The transverse-field Ising model on a polyhedron of 20 triangles and 2 quadrilaterals, at Γ = 4

With Pauli matrices on 14 sites, H = C − Γ Σ Xᵢ and C = Σ J ZᵢZⱼ over 34 bonds:
J = 1 on the path 1–2–…–14, 1–4, 1–5, 2–5, 2–6, 2–7, 3–7, 4–7, 4–8, 5–8, 5–14, 6–9, 6–13, 6–14, 7–9, 8–11, 8–14, 9–11, 9–13, 10–13, 11–14, 12–14
Bound the lowest energy E₀.

Bounds are rounded outwards (lower ones down, upper ones up), and the values g(b) are rounded down before they are summed. Errors come from the printed bounds.

C is least, −14, in 40 configurations, such as {1,3,6,8,10,12} down, which frustrates 2–5, 2–7, 4–5, 4–7, 5–14, 7–9, 9–11, 9–13, 11–14, 13–14. So −14 − 14×4 = −70 ≤ E₀ ≤ −56, the energy with every X = 1. Give each site half of its bonds' energy, of size at most ½Σ|J|. Xᵢ anticommutes with that, so E₀ ≥ −4×√(4² + 1.5²) − 4×√(4² + 2.5²) − 6×√(4² + 3²) ≥ −65.956. That ignores frustration. Sharing out only 0.7C, and bounding the rest by C's minimum, E₀ ≥ −0.3×14 − 4×√(4² + 1.05²) − 4×√(4² + 1.75²) − 6×√(4² + 2.1²) ≥ −65.313.

No off-diagonal element is positive, so E₀ ≥ min Hψ/ψ over configurations, for any ψ > 0 (Barta). Take ψ = r^(C/2) with r = 0.9. If flipping site i raises C by 2bᵢ, then Hψ/ψ = Σ g(bᵢ) with g(b) = −b/2 − 4×0.9ᵇ, which is at least −5.126 at b = 6, −4.862 at 5, −4.625 at 4, −4.416 at 3, −4.24 at 2, −4.1 at 1, −4 at 0, −3.945 at −1, −3.939 at −2, −3.987 at −3, −4.097 at −4, −4.275 at −5, −4.527 at −6. The worst configuration at 7 of the 22 values of C:
C | configurations | down spins of the worst | Hψ/ψ
−14 | 40 | {1,3,6,8,10,12} | 2g(6) + 4g(3) + 4g(1) + 4g(0) ≥ −60.316
−12 | 144 | {1,5,7,11,13} | g(6) + 2g(5) + g(4) + 5g(1) + 4g(0) + g(−1) ≥ −59.92
−10 | 448 | {5,7,11,13} | 2g(6) + 2g(5) + 2g(1) + 4g(0) + 4g(−1) ≥ −59.956
0 | 2232 | {5,7,11} | 2g(6) + g(5) + g(0) + 6g(−1) + 3g(−2) + g(−5) ≥ −58.876
8 | 712 | {2,4,10} | 2g(5) + g(3) + 2g(1) + 2g(−2) + 3g(−3) + 3g(−4) + g(−6) ≥ −58.997
14 | 136 | {2,4} | 2g(5) + 2g(1) + 2g(−2) + 2g(−3) + 2g(−4) + 2g(−5) + 2g(−6) ≥ −59.574
34 | 2 | {} | 4g(−3) + 4g(−5) + 6g(−6) ≥ −60.21
The other 15 values of C give at least −59.633, so Barta's bound is E₀ ≥ −60.316.

The eigenvector certifies −57.82051 ≤ E₀ ≤ −57.82050. It has mean X ≈ 0.97, and weight ≈ 0.012 on the 40 minima of C. Optimized Barta and Rayleigh bounds, with sizes counted after symmetry, and errors from that upper end relative to the 1.8205 that it gains below −56:
  log ψ ∝ C (1 parameter): −60.301 (136%) and −57.797 (1.3%)
  a weight per bond (6 parameters, 0.1 s): −60.040 (122%) and −57.798 (1.2%)
  + ZᵢZⱼ at distance 2 (17 parameters, 0.3 s): −58.096 (15%) and −57.82009 (0.023%)
  + all ZᵢZⱼ (22 parameters, 0.2 s): −57.999 (9.8%) and −57.82035 (<0.01%)
  + any function of each bᵢ (34 parameters, 0.8 s): −57.865 (2.4%) and −57.82048 (<0.01%)
Minimizing ⟨H⟩ subject only to ⟨O†O⟩ ≥ 0 needs no enumeration. It gives −57.866 (2.5%; 70 moments) with O spanned by 1 and single Paulis, −57.866 (2.5%; 190 moments, 0.1 s) with bond ZZ too and −57.8216 (0.060%; 1520 moments, 6 s) with all bond strings.

The two simple lower bounds at other fields, each retuned, with wC shared out among the sites and the rest bounded by C's minimum:
Γ | w | anticommutation ≥ | r | Barta ≥ | E₀ ≤
0.25 | 0.05 | −17.22 | 0.6 | −15.84 | −14.89
1 | 0.2 | −26.85 | 0.7572 | −23.15 | −20.02
3 | 0.55 | −52.49 | 0.8754 | −47.26 | −44.34
10 | 1 | −144.33 | 0.9543 | −142.05 | −140.78